The three lowest [3,1]Pᵉ levels of four electrons on a many-valley donor of charge 18, by Lehmann's method

In an isotropic effective-mass model, four electrons with spin and valley labels are bound to a fixed charge Z = 18. In the continuum and in effective hartree, H = Σᵢ(pᵢ²/2 − 18/rᵢ) + Σᵢ<ⱼ 1/rᵢⱼ. The sector [3,1]Pᵉ has an orbital function of Young symmetry [3,1] (three electrons can share an orbital, but not four), L = 1 and even parity, with multiplets at E₁ ≤ E₂ ≤ …. Enclose E₁, E₂ and E₃.

Bounds and ranges are rounded outwards (lower ends down, upper ends up), with c and η rounded up. Gaps and the last table's ranges come from the printed numbers.

For a large nuclear charge Z, first-order perturbation theory gives:
order as Z → ∞ | configuration | energy | at Z = 18
1 | 1s²2p² | −(5/4)Z² + 1.7944Z | −372.70
2 | 1s²2p3p | −(85/72)Z² + 1.4022Z | −357.26
3 | 1s²2p3p | −(85/72)Z² + 1.4534Z | −356.34
4 | 1s²2p4p | −(37/32)Z² + 1.2721Z | −351.73

Lehmann's method needs a proved count of the [3,1]Pᵉ levels below some ρ. Bazley's inequality 1/r₁₂ ≥ P(P r₁₂ P)⁻¹P gives solvable Hamiltonians below H, where P projects on pairs from a set of hydrogenic and compact Slater-type orbitals. All omitted orbitals of each l are lowered to the first of them (marked ≥) and feel no repulsion, so the lowest state that uses one is infinitely degenerate, and caps every bound.
orbitals | states | cap (core + omitted orbitals) | E₁ ≥ | E₂ ≥ | E₃ ≥ | E₄ ≥
no repulsion | – | – | −405 | −382.5 | −382.5 | −374.625
1s, 2p–4p | 72 | [2,1]P° + ≥5p at −355.597 | −379.546 | −362.567 | −362.170 | −356.668
1s, 2p–4p + 5 compact | 1021 | [2,1]P° + ≥5p at −352.586 | −375.752 | −359.342 | −358.787 | −353.606
1s, 2p–5p + 14 compact | 19357 | [2,1]P° + ≥6p at −350.145 | −374.835 | −358.671 | −358.030 | −352.968
1s, 2p–8p + 14 compact | 39712 | [2]S + ≥3d, ≥3d at −349.115 | −374.815 | −358.635 | −357.989 | −352.905

From above, 500 Gaussians exp(−Σ aᵢⱼ rᵢ·rⱼ) times one component of u × v, with u and v linear in the rᵢ, projected on [3,1]Pᵉ, give E₁ ≤ −374.2693, E₂ ≤ −358.2094 and E₃ ≤ −357.5025. E₁ and E₂ are at least 15 apart; E₂ and E₃ are at least 0.22 apart; E₃ and E₄ are at least 4.5 apart. So exactly three levels lie below ρ = −352.905.

If (H − x)(H − ρ)/(H + c) is negative on a j-dimensional trial space, with H + c > 0, at least j levels lie between x and ρ. For normalized Ritz vectors ψᵢ with values Uᵢ, the inverse is needed only on Rᵢ = (H − Uᵢ)ψᵢ, and only from above (Goerisch). Split H into kinetic and potential energy, T + V. In this sector H ≥ −374.815, so a dilation gives 0.81T + V ≥ −374.815/0.81. Hence H + c ≥ 0.19(T + 40) for c = 471 ≥ 0.19 × 40 + 374.815/0.81. Heat kernels then give a matrix η ≥ ⟨Rᵢ,(T + 40)⁻¹Rⱼ⟩. As (ρ + c)/0.19 ≤ 622, level i loses about 622ηᵢᵢ/(ρ − Uᵢ) while that is well below the spacings. Otherwise a higher vector's loss can drag down the levels beneath it. The proved bounds solve the whole 3×3 problem, in ball arithmetic.
25 Gaussians (5.3 s):
  U₁ = −373.354, ‖R₁‖² = 24800, η₁₁ = 0.682, proved E₁ ≥ −422.0
  U₂ = −357.108, ‖R₂‖² = 26800, η₂₂ = 0.925, proved E₂ ≥ −418.5
  U₃ = −356.393, ‖R₃‖² = 26600, η₃₃ = 0.838, proved E₃ ≥ −390.4
70 Gaussians (24 s):
  U₁ = −374.174, ‖R₁‖² = 10000, η₁₁ = 0.0865, proved E₁ ≥ −376.83
  U₂ = −358.078, ‖R₂‖² = 10100, η₂₂ = 0.105, proved E₂ ≥ −370.1
  U₃ = −357.382, ‖R₃‖² = 10100, η₃₃ = 0.0938, proved E₃ ≥ −368.2
200 Gaussians (150 s):
  U₁ = −374.263, ‖R₁‖² = 3110, loss ≈ 622 × 0.00605/21.4 = 0.18, proved E₁ ≥ −374.441
  U₂ = −358.201, ‖R₂‖² = 3220, loss ≈ 622 × 0.00822/5.30 = 0.96, proved E₂ ≥ −359.171
  U₃ = −357.494, ‖R₃‖² = 2930, loss ≈ 622 × 0.00754/4.59 = 1.0, proved E₃ ≥ −358.492
500 Gaussians (980 s):
  U₁ = −374.2693, ‖R₁‖² = 854, loss ≈ 622 × 4.36×10⁻⁴/21.4 = 0.013, proved E₁ ≥ −374.2821
  U₂ = −358.2094, ‖R₂‖² = 991, loss ≈ 622 × 6.60×10⁻⁴/5.30 = 0.077, proved E₂ ≥ −358.2867
  U₃ = −357.5025, ‖R₃‖² = 959, loss ≈ 622 × 5.98×10⁻⁴/4.60 = 0.081, proved E₃ ≥ −357.5833

Lower bounds with 500 Gaussians, and gaps relative to binding energies of about 28.9, 12.9 and 12.2:
method | E₁ | E₂ | E₃
comparison Hamiltonian | −374.815 (1.9%) | −358.635 (3.3%) | −357.989 (4.0%)
Lehmann without the weight 1/(H + c) | −569 (674%) | −544 (1400%) | −414.3 (466%)
one vector, ρ = the next comparison level | −374.2858 (0.057%) | −359.96 (14%) | −357.5833 (0.66%)
one vector, ρ = the bound just proved for the level above | −374.2860 (0.058%) | −358.834 (4.8%) | −357.5833 (0.66%)
all three vectors together | −374.2821 (0.044%) | −358.2867 (0.60%) | −357.5833 (0.66%)
For E₁, moving ρ from −358.635 to −352.905 by including the higher vectors narrows the gap by a factor of 1.3.

A core with L = 0 and even parity can't couple with a free electron to Pᵉ. The [3,1]Pᵉ continuum starts at the lowest [2,1]P° level of three electrons, which a separate calculation puts in [−345.350, −345.349]. The best enclosures follow, with each binding energy also written as 112.5/ν². The last two columns are the trial states', and uncertified.
i | Eᵢ | Eᵢ − E₁ | binding | ν | ⟨Σrᵢ⟩ | repulsion
1 | [−374.2821, −374.2693] | 0 | [28.919, 28.934] | [1.97184, 1.97236] | 0.810 | 29.17
2 | [−358.2867, −358.2094] | [15.982, 16.073] | [12.859, 12.938] | [2.9487, 2.9579] | 1.29 | 23.33
3 | [−357.5833, −357.5025] | [16.686, 16.780] | [12.152, 12.235] | [3.032, 3.043] | 1.30 | 23.84